A Delsarte–Yudin test of an eigenspace embedding of the Schläfli graph as a ground state of −ln r on S¹⁹

N = 27 classical particles lie on the unit sphere in ℝ²⁰, and r is the chord between two. The energy E sums −ln r over all 351 pairs, and E₀ is its minimum. The candidate is the vertices of the Schläfli graph, which is distance-regular with intersection array {16, 5; 1, 8}, projected on the eigenspace −2 of its adjacency matrix and normalized.

Bounds are rounded outwards (lower ones down, upper ones up). Unlike other decimals, differences from a bound (also as percentages) use its printed value.

A vertex has 16, 10 others at graph distances 1, 2. The eigenvalue equation for the inner products t_i at distance i reads 16t₁ = −2, 1 + 10t₁ + 5t₂ = −2t₁, so they are −1/8, 1/10. Their squares sum to 27/20 over all vertices, which confirms the dimension 27/(27/20) = 20.

With t = x·y = 1 − r²/2, a pair has f(t) = −½ ln(2 − 2t). The zonal polynomials of S¹⁹ are P₁ = t, P₂ = (20t² − 1)/19, P₃ = (22t³ − 3t)/19, … Decimals are calculated from unrounded values, and then rounded.
t | partners n | f | P₂ | P₃
−1/8 | 16 | −0.405465 | −11/304 | 85/4864
1/10 | 10 | −0.293893 | −4/95 | −139/9500
So E/N = ½ Σ n f = −4.71319. The candidate's structure factors S_k = 1 + Σ n P_k are S₁ = 0, S₂ = 0, S₃ = 8613/7600, so it's a 2-design. Any configuration's S_k are sums of squares, and for h = Σ c_k P_k,
2E/N = 27c₀ − h(1) + Σ n (f − h) + Σ_(k≥1) c_k S_k.
A bound needs h ≤ f and c₁, c₂, … ≥ 0.

Interpolating f at its own −1/8, −1/8, 1/10, 1/10 gives Newton coefficients −0.405465, 0.444444, 0.228578, 0.16298, and h = −0.333941 + 0.522286 P₁ + 0.240374 P₂ + 0.140756 P₃. It proves E₀/N ≥ −4.7930, and misses the candidate by (c₃S₃)/2 ≈ 0.0798.

In an ideal 2-design, the 26 partners would have Σt = −1, Σt² = 7/20. Radau quadrature puts them at −1 and the root of 500t + 13, that is at −1, −0.026, with weights 0.33, 25.67. Let h touch f nearby. The divided differences of f at −1, −1/20, −1/20 are
order 0: −0.693147, −0.370969, −0.370969
order 1: 0.339135, 0.47619
order 2: 0.144269
Newton's products expand as
t + 1 = 1 + P₁
(t + 1)(t + 1/20) = 1/10 + (21/20) P₁ + (19/20) P₂
So h = −0.339585 + 0.490617 P₁ + 0.137055 P₂. The slack f − h = (t + 1)(t + 1/20)² f⁽³⁾(ξ)/6 is nonnegative, like every derivative of f. Hence E₀/N ≥ (27c₀ − h(1))/2 ≈ (27 × (−0.339585) − 0.288087)/2, and
−4.7285 ≤ E₀/N ≤ −4.7131.

These bounds differ by 0.0154, which is 4.0% of the 0.383 saved over random positions. Of the slack, 21.3% comes from t = −1/8 and 78.7% from t = 1/10. The candidate is not a ground state: numerical descent reaches a verified E/N ≤ −4.7197, which is below the candidate's E/N by 0.00651, or 42% of the gap. So −4.7285 ≤ E₀/N ≤ −4.7197.

Lower degrees give −4.751 (degree 1, contacts at −0.038).